Random pinning in a harmonic chain of linked triangles: the zero-point energy

Atoms of mass 1 (A) and 2 (B) on the infinite chain of linked triangles (each triangle has a base AA and a tip B, and a link joins each base to the next) have one displacement x each. An A site (2/3 of all) has 1 tip bond, 1 base bond and 1 link bond, and a B site has 2 tip bonds. A bond costs ½K(x_i − x_j)², with K = 4 (tip), 1 (base) and 1 (link), and each site has a tether 8x². Independently, with probability 1/2, each tether has its stiffness multiplied by 4.
Bound the quantum ground-state energy per atom, e, with ħ = 1.

Bounds and ranges, including those in percent, are rounded outwards (lower ends down, upper ends up). Gaps and other percentages come from the printed bounds.

Let ξ = 1 or 4 be the factor on a tether's stiffness, so that ξ_k = ⟨ξᵏ⟩ = 5/2, 17/2, 65/2, 257/2. With D the force-constant matrix in mass-weighted coordinates, e = ½ tr √D per atom. This is 2.129345 to 2.129346 if every ξ = 1, and 3.786850 to 3.786851 if every ξ = 4. It is jointly concave in the ξ's and, as a trace norm, jointly convex in their square roots. By Jensen's inequality, the uniform crystal with ξ = 5/2 gives e ≤ 3.074, and that with ξ = 9/4 = ⟨√ξ⟩² gives e ≥ 2.937. Raising one ξ lowers D^(−1/2), and with it the slope of e in any other, so e is also concave in the probability. Two pure domains thus give e ≥ 1/2 × 2.129345 + 1/2 × 3.786850 ≥ 2.958.

At most μ₀ = 1 mode per atom can have ω > 0. The moments μ_k = tr Dᵏ per atom are sums over closed walks on the atoms. Staying has the weight (6 + 16ξ)/m on A and (8 + 16ξ)/m on B, and stepping along a bond −K/m. Using one tether j times brings a factor ξ_j:
μ₁ = 16/3 + (40/3)ξ₁ = 116/3
μ₂ = 124/3 + (448/3)ξ₁ + 192ξ₂ = 6140/3
μ₃ = 1000/3 + 1728ξ₁ + 3328ξ₂ + (8704/3)ξ₃ = 381704/3
μ₄ = 8204/3 + 18432ξ₁ + 47104ξ₂ + (10240/3)ξ₁² + (204800/3)ξ₃ + 45056ξ₄ = 25436684/3

Now 2e sums ω over the modes, and μ_k sums ω²ᵏ. By Hölder's inequality, e ≤ ½√(μ₀μ₁) ≤ 3.1092 and e ≥ ½√(μ₁³/μ₂) ≥ 2.6573. Polynomials that are nonnegative for ω ≥ 0 and have no odd power beyond ω, summed over the modes, do better:
(ω − 4)²(ω − 8)²(ω² + 24ω + 176) = ω⁶ − 192ω⁴ + 19200ω² − 110592ω + 180224 ≥ 0, so 221184e ≤ 180224μ₀ + 19200μ₁ − 192μ₂ + μ₃, or e ≤ 2.9700.
ω(ω − 5)²(ω − 8)²(209ω³ + 5434ω² + 50441ω + 175760) = 209ω⁸ − 38802ω⁶ + 2673089ω⁴ − 102084800ω² + 281216000ω ≥ 0, so 562432000e ≥ 102084800μ₁ − 2673089μ₂ + 38802μ₃ − 209μ₄, or e ≥ 2.9180.

Such polynomials with n double roots need the moments up to μ_2n, and the best roots are Gauss nodes. The moments are exact, from an expansion in the fluctuations of ξ with the listed number of terms.
n | μ_2n/μ_(2n−1) | terms | e ≥ | e ≤ | gap/upper bound | seconds from n − 1 to n
2 | 66.6 | 24 | 2.926 | 2.968 | 1.4% | 0.003
3 | 69.5 | 60 | 2.9541 | 2.9599 | 0.20% | 0.004
4 | 70.1 | 135 | 2.95788 | 2.95927 | 0.047% | 0.004
5 | 70.3 | 286 | 2.959176 | 2.959203 | 0.00091% | 0.007
6 | 70.3 | 587 | 2.959196 | 2.959201 | 0.00017% | 0.009
In all, 2.959196 ≤ e ≤ 2.959201.

The random mixture lies 0.037% to 0.038% above two pure domains. At other probabilities, with n = 15:
probability | μ₁ | μ₂ | e ≥ | e ≤ | excess over domains
0.1 | 68/3 | 10732/15 | 2.295498 | 2.295499 | 0.017% to 0.018%
0.25 | 86/3 | 3644/3 | 2.544555 | 2.544556 | 0.032% to 0.033%
0.75 | 146/3 | 8636/3 | 3.373294 | 3.373295 | 0.024% to 0.025%
0.9 | 164/3 | 50668/15 | 3.621491 | 3.621492 | 0.010% to 0.011%